Lehmann's bounds on three ¹Σ⁺ levels of BHeH⁶⁺ (line, R = 0.6 bohr)

Two electrons move in the continuum around fixed nuclei: He, B and H lie on a line in that order, with spacing R, where R = 0.6. In atomic units Ĥ = h₁ + h₂ + 1/r₁₂, with h = −∇²/2 − 2/r_He − 5/r_B − 1/r_H. Energies omit the nuclear repulsion, 5/0.6 + 10/0.6 + 2/1.2 ≈ 26.667. The point group is C∞v, of whose rotations about the z axis only multiples of 45° are used to sort the states. In the sector ¹Σ⁺ (totally symmetric), the levels are E₀ ≤ E₁ ≤ …, with each multiplet counted once. Enclose the lowest few together.

Energy bounds are rounded outwards (lower ones and ρ down, upper ones up), and certified gaps are rounded up. Heights above E₀ and their percentages come from the printed bounds.

The states of h below −2.7 are counted by the eigenvalues above 1 of its Birman–Schwinger kernel. Expanding that in 1518 Sturmians, with a bound on the rest, shows that eigenvalue number 15 is at most 0.893, so there are only 14: 6×σ + 3×π + δ. Gaussian orbitals |i⟩ approximate those, and 5×σ + 3×π + δ more, marked °, allow for correlation. Bounds on their residuals prove h ≥ Σ eᵢ|i⟩⟨i| − 2.7(1 − P), where P projects on all 27. These are the main ones used below, with their radius about the centre of charge, their mean inverse distance from each kind of centre (which shows where they sit) and their e:

orbital | √⟨r²⟩ | ⟨1/r_He⟩ | ⟨1/r_B⟩ | ⟨1/r_H⟩ | e
1σ | 0.347 | 1.75 | 5.00 | 1.62 | −17.528
2σ | 0.732 | 2.58 | 1.76 | 1.29 | −8.411
3σ | 1.02 | 0.99 | 1.67 | 1.63 | −6.261
4σ | 1.3 | 1.11 | 0.97 | 1.13 | −3.967
5σ | 1.7 | 0.96 | 0.82 | 0.65 | −3.541
6σ | 2.1 | 0.54 | 0.77 | 0.73 | −2.984
7σ° | 1.4 | 1.91 | 1.26 | 2.09 | −1.370

Without repulsion a configuration has its bare energy, the sum of its e. A state with an electron outside P is only known to lie above −17.528 − 2.7 = −20.228, a ceiling on every bound from these orbitals. Bazley's projection restores part of the repulsion: by Cauchy–Schwarz, 1/r₁₂ is at least the operator that is (Q r₁₂ Q)⁻¹ on a set Q of configurations and 0 elsewhere, so that replacement lowers every level.

Alone in Q, a configuration is lifted by 1/⟨r₁₂⟩, which is less than its true ⟨1/r₁₂⟩, while the others stay at their bare energies. The lowest few are:

sector | configuration | bare | ⟨r₁₂⟩ | bare + 1/⟨r₁₂⟩ | ⟨1/r₁₂⟩
¹Σ⁺ | (1σ)² | −17.528 − 17.528 = −35.056 | 0.4345 | −32.75 | 3.13
¹Σ⁺ | 1σ 2σ | −17.528 − 8.411 = −25.939 | 0.7141 | −24.54 | 1.85
¹Σ⁺ | 1σ 3σ | −17.528 − 6.261 = −23.789 | 0.9649 | −22.75 | 1.52
¹Σ⁺ | 1σ 4σ | −17.528 − 3.967 = −21.495 | 1.243 | −20.69 | 0.979
¹Σ⁺ | 1σ 5σ | −17.528 − 3.541 = −21.069 | 1.651 | −20.46 | 0.830
¹Σ⁺ | 1σ 6σ | −17.528 − 2.984 = −20.512 | 1.989 | −20.01 | 0.720
¹Σ⁺ | 1σ 7σ° | −17.528 − 1.370 = −18.898 | 1.213 | −18.07 | 1.24

That projection supplies a ρ ≤ Eₙ. Take the lowest n Ritz functions ψ of K correlated Gaussians, with upper bounds λ and residuals r = (Ĥ − λ)ψ. If their matrix of (Ĥ − x)(Ĥ − ρ) has k negative eigenvalues, then at least k levels lie between x and ρ, so Eₙ₋ₖ > x. That is Lehmann's bound. Even with half its kinetic energy, h is certified to stay above −31. So with T the electrons' kinetic energy and any s > 0, Ĥ + c ≥ (T + s)/2 for c = 62 + s/2. Dividing the product by Ĥ + c gives a weighted bound, in which (ρ + c)μ takes the place of ‖r‖² when x is near λ, for a certified μ ≥ 2⟨r|(T + s)⁻¹|r⟩. For comparison, "one by one" estimates the gap from applying that to single functions from the top down, each taking as its ρ the better of the result for the level above and Bazley's bound on it.

¹Σ⁺ has 11·12/2 (σ⊗σ) + 6·7/2 (π⊗π) + 2·3/2 (δ⊗δ) = 90 configurations. With Q made from the lowest orbitals:

orbitals | size of Q | E₀ ≥ | E₁ ≥ | E₂ ≥ | E₃ ≥
1 | 1 | −32.755 | −25.939 | −23.789 | −21.495
2 | 3 | −32.723 | −24.514 | −23.789 | −21.495
4 | 4 | −32.711 | −24.513 | −23.789 | −21.495
5 | 7 | −32.627 | −24.513 | −22.674 | −21.495
8 | 13 | −32.626 | −24.500 | −22.669 | −21.069
14 | 28 | −32.595 | −24.452 | −22.622 | −20.680
20 | 52 | −32.530 | −24.354 | −22.583 | −20.625
27 | 90 | −32.285 | −24.264 | −22.435 | −20.599

Take n = 3, ρ = −20.599, s = 20 and c = 72. In brackets is each Ritz value's gap to its weighted lower bound, with both rounded outwards:

K | λ₀ | λ₁ | λ₂ | seconds
12 | −31.942 (1.214) | −23.904 (8.235) | −22.097 (7.813) | 0.3
24 | −32.043 (0.278) | −24.107 (2.046) | −22.311 (2.897) | 0.7
48 | −32.065 (0.057) | −24.167 (0.338) | −22.358 (0.539) | 1.8
96 | −32.0697 (0.0067) | −24.177 (0.041) | −22.367 (0.070) | 4.9
192 | −32.07030 (0.00063) | −24.1789 (0.0044) | −22.3681 (0.0066) | 17
384 | −32.070349 (0.000077) | −24.17903 (0.00046) | −22.36819 (0.00076) | 69

At K = 384, the certified gaps compare with the estimates from the matrix's diagonal alone:

level | ‖r‖²/(ρ − λ) | unweighted gap | μ(ρ + c)/(ρ − λ) | weighted gap | one by one
E₀ | 3.66/11.471349 ≈ 0.32 | 0.33 | 1.71×10⁻⁵·51.401/11.471349 ≈ 7.7×10⁻⁵ | 0.000077 | 0.00010
E₁ | 3.54/3.58003 ≈ 0.99 | 0.99 | 3.09×10⁻⁵·51.401/3.58003 ≈ 0.00044 | 0.00046 | 0.00085
E₂ | 3.33/1.76919 ≈ 1.9 | 1.9 | 2.57×10⁻⁵·51.401/1.76919 ≈ 0.00075 | 0.00076 | 0.00075

level | leading configurations (uncertified) | best enclosure | height above E₀
E₀ | (1σ)² 99% | [−32.070426, −32.070349] | —
E₁ | 1σ 2σ 98% | [−24.17949, −24.17903] | [7.890859, 7.891396] (±0.0034%)
E₂ | 1σ 3σ 96% | [−22.36895, −22.36819] | [9.701399, 9.702236] (±0.0043%)